Zero-point energy of ¹²C³²S from local energies

The ¹Σ⁺ state of ¹²C³²S, not rotating, is modelled in cm⁻¹ on the whole line by

H = −6.975 d²/dx² + V, V = 58700y² + 1000y³ + 2000y⁴, y = 1 − e⁻ˣ < 1.

Here x = 1.9(r − 1.544) for a bond length r in Å, and the reduced mass 8.7252 u gives the kinetic coefficient K = 6.975. V was fitted to CCSD(T)/def2-TZVPP energies from 1.34 to 1.83 Å (rms error 6 cm⁻¹ about its unrounded minimum) and made to keep a single well outside that range; the rounded numbers define H.

Enclose the lowest eigenvalue E₀, and test the spectroscopic formulas for ¹²C³²S against it. All claims are about this model, not about experiment.

Bounds, including any figure marked "at least", are rounded outwards (lower ones down, upper ones up). Slacks and percentages come from the printed numbers.

Expanding, V = 58700(x² − 0.983x³ + 0.5919x⁴ + …). Perturbation theory then gives levels Y₀₀ + ωₑ(v + ½) − ωₑxₑ(v + ½)², with ωₑ = 2√(6.975·58700) = 1279.738254, ωₑxₑ = 6.444085 and Dunham's constant Y₀₀ = 0.073823.

A Morse curve D(y − η)² has levels (2v + 1)√(KD)(1 − η) − K(v + ½)². With D = 58575 and η = 0, V minus that curve is about 125y² + 1000y³ + 2000y⁴, which is at least −0.01 (lowest at y = −0.250). So

E₀ ≥ √(6.975·58575) − 6.975/4 − 0.01 ≥ 637.43.

For A = d/dx + W(y), H = K A†A + U with U = V − KW² + K(1 − y)dW/dy, so E₀ ≥ min U. A linear W repeats the Morse comparison. A term wy² in W would cancel the 1000y³ at w ≈ 0.781, and keeps U bounded below for |w| < √(2000/6.975) = 16.9. Take

W = −0.4915 + 91.75y + 0.78y²,
U ≈ 638.271 + 0.001744y − 21.52y² + 1.668y³ + 1996y⁴.

U has minima 638.212 at y = −0.074 and 638.214 at y = 0.073, so E₀ ≥ 638.21. That removes 87% of the Morse bound's slack. It is still 0.12 under the best upper bound below, 638.331234. In an uncertified grid solution the discarded K⟨A†A⟩ accounts for 6.2×10⁻⁵ cm⁻¹, and the rest is the mean of U above the bound.

From above, take φ = exp(−91.31x − 91.8e⁻ˣ). Integrating by parts, 183.6⟨yⁿ⁺¹⟩ = (0.98 − n)⟨yⁿ⟩ + n⟨yⁿ⁻¹⟩, so ⟨y⟩ = 0.005338, ⟨y²⟩ = 0.00544604165, ⟨y³⟩ = 2.7889×10⁻⁵ and ⟨y⁴⟩ = 8.86808×10⁻⁵. The kinetic energy is 6.975·91.31/2, and

E₀ ≤ ⟨H⟩ ≈ 318.443625 + 319.682645 + 0.027889 + 0.177362, at most 638.33153.

The local energy Hφ/φ ≈ 638.63 − 12.81y − 80y² + 1000y³ + 2000y⁴ has variance σ² = 0.99803. Also V ≥ 58600y² − 2, which puts E₁ above 1900. Temple's inequality, E₀ ≥ ⟨H⟩ − σ²/(E₁ − ⟨H⟩), then lowers ⟨H⟩ by 0.99803/(1900 − 638.33153) ≈ 0.000791, to E₀ ≥ 638.33072.

Now multiply φ by a polynomial F(y). Any positive ψ gives Barta's bound E₀ ≥ min Hψ/ψ, which is the factorization with W = −ψ′/ψ; a linear program chooses F for it. Temple's bound uses the F of lowest energy (Ritz's). Each slack is the distance below 638.331234, relative to the anharmonic shift |E₀ − ωₑ/2| = 1.54.

degree ≤ | Barta | slack | Temple | slack | Ritz (upper) | time
0 | 618.0 | 1320% | 638.33072 | 0.033% | 638.33153 | 200 ms
2 | 637.71 | 40% | 638.33079 | 0.029% | 638.33147 | 400 ms
4 | 638.15 | 12% | 638.331230 | 0.00026% | 638.331234 | 400 ms
6 | 638.3269 | 0.28% | 638.331233 | 6.5×10⁻⁵% | 638.331234 | 700 ms
8 | 638.33106 | 0.011% | 638.331233 | 6.5×10⁻⁵% | 638.331234 | 1.3 s

Barta's certificate for degree ≤ 6 is F = 1 + 0.0016836y + 0.021742y² − 0.2406y³ − 0.573y⁴ − 0.409y⁵ + 0.2y⁶. Its local energy dips to 638.32729 at y = −0.148, 638.32699 at y = −0.015 and 638.32702 at y = 0.111, while φ has an rms width of 0.074 in y. Sturm's theorem shows that neither F nor (H − 638.3269)(Fφ)/φ has a root with y ≤ 1.

Barta's bound passes Temple's for φ alone at degree 8. For ¹²C³²S the best enclosure is 638.331233 ≤ E₀ ≤ 638.331234 cm⁻¹. Hence ωₑ/2 = 639.87 is too high by at least 1.5, ωₑ/2 − ωₑxₑ/4 = 638.2581 is too low by at least 0.073 and ωₑ/2 − ωₑxₑ/4 + Y₀₀ = 638.331929 is too high by at least 0.00069.

Gaps and ratios use the printed bounds unless stated. Intermediate decimals and uncertified values are each rounded from full precision, but the tested formulas use the printed constants. The final lower bound is the table's at degree 6, and the worked certificates are lower rungs.